An exciton in a square quantum well

An electron and a hole with m_h/m_e = 1.5 lie between hard walls at z = 0 and 0.5. With p their relative momentum in the plane and r their distance, H = ½p² − 0.3∂²/∂z_e² − 0.2∂²/∂z_h² − 1/r, in effective atomic units. In the continuum, enclose E, the second level with L_z = 0 that is even about the midplane, measured from 2π².

Bounds are rounded outwards (lower ones down, upper ones up), with the costs Δ rounded down, and θ and the lowest K up. Percentages come from the printed bounds, and the one after “at most” is rounded up.

With ρ the distance in the plane, 1/r ≤ 1/ρ gives the two-dimensional level n = 3/2, E ≥ −2/9.

Subband n is sin(nπz/0.5). The next six pairs of electron and hole subbands of even parity, (2, 2), (1, 3), (3, 1), (2, 4), (3, 3) and (1, 5), cost 3, 16/5, 24/5, 39/5, 8 and 48/5 times 2π² more than the lowest, or at least Δ = 59.2, 63.1, 94.7, 153, 157 and 189. Hydrogen's ground state gives ⟨1/r⟩ ≤ √(2⟨K⟩) for the whole kinetic energy K. The ratio of that bound to K's excess over the threshold falls as K grows. So in the higher subbands it is greatest at their lowest K, about 79, where it's √158/59.2 ≤ θ = 0.22. So 0.78Δ is left after the attraction. Let V(ρ) be the elements of 1/r from the lowest subband, with V₁ the diagonal one. Keeping that subband alone, the planar well of depth V₁ bounds E from above. Completing a square with each higher subband's remaining cost gives the deeper well W = V₁ + ΣV²/(0.78Δ), which bounds it from below. The table shows three of the V. Its W sums five, unrounded, and charges the rest of the variance to the sixth Δ.
ρ | 1/ρ | V₁ | V to (2, 2) | V to (1, 3) | V to (3, 1) | variance of 1/r | W | 0.99/ρ + 0.005
0.02 | 50.0 | 16.0 | 6.4 | −3.3 | −3.3 | 160 | 18.0 | 49.5
0.04 | 25.0 | 12.0 | 3.9 | −2.1 | −2.1 | 44 | 12.7 | 24.8
0.08 | 12.5 | 8.34 | 2.0 | −1.1 | −1.1 | 8.2 | 8.48 | 12.4
0.2 | 5.00 | 4.37 | 0.46 | −0.26 | −0.26 | 0.37 | 4.38 | 4.96
0.3 | 3.33 | 3.10 | 0.19 | −0.11 | −0.11 | 0.063 | 3.10 | 3.31
0.6 | 1.67 | 1.63 | 0.033 | −0.019 | −0.019 | 0.0018 | 1.63 | 1.66
1 | 1.00 | 0.992 | 0.0077 | −0.0045 | −0.0045 | 1.0e-4 | 0.992 | 0.995
3 | 0.333 | 0.333 | 3.0e-4 | −1.7e-4 | −1.7e-4 | 1.5e-7 | 0.333 | 0.335
5 | 0.200 | 0.200 | 6.5e-5 | −3.8e-5 | −3.8e-5 | 7.2e-9 | 0.200 | 0.203
10 | 0.100 | 0.100 | 8.1e-6 | −4.7e-6 | −4.7e-6 | 1.1e-10 | 0.100 | 0.104
The last column is proved to exceed W, so E ≥ −0.005 − 0.99²/(2·1.5²) ≥ −0.223, which gains nothing. The mean squared separation along z is 0.25·(1/6 − 1/π²) ≈ 0.01634, so far out V₁ ≈ 1/ρ − 0.00817/ρ³.

Fine staircases put V₁'s level between −0.19229 and −0.19201, so E ≤ −0.19201. All the V² add up to the variance of 1/r in the lowest subband, so W's sum can stop after a few terms, with the remainder charged to the next Δ:
terms | next Δ | lower | gap/binding | seconds
0 | 59.2 | −0.19398 | 1.0% | 0.7
1 | 63.1 | −0.19390 | 0.98% | 0.7
2 | 94.7 | −0.19355 | 0.80% | 0.7
3 | 153 | −0.19332 | 0.68% | 0.7
5 | 189 | −0.19327 | 0.66% | 0.7
So one subband misses at most 0.66% of the binding energy, which is taken at the upper bound. The staircases' own error is 22% of the last gap.

The one-subband state has ⟨ρ⟩ ≈ 4.03 and ⟨V₁⟩ ≈ 0.365, and ⟨V²⟩/Δ is 0.021/59.2 ≈ 3.5e-4 for (2, 2), 0.0059/63.1 ≈ 9.4e-5 for (1, 3), 0.0059/94.7 ≈ 6.2e-5 for (3, 1), 0.0021/153 ≈ 1.4e-5 for (2, 4) and 0.0086/157 ≈ 5.5e-5 for (3, 3) (uncertified).

Scaling the width, with each E measured from its own subband:
width | θ | lower | upper | gap/binding
0.15 | 0.064 | −0.209526 | −0.209286 | 0.11%
0.3 | 0.13 | −0.201240 | −0.200677 | 0.28%
0.4 | 0.18 | −0.196923 | −0.196055 | 0.44%
0.5 | 0.22 | −0.19327 | −0.19201 | 0.66%
0.6 | 0.26 | −0.19013 | −0.18842 | 0.91%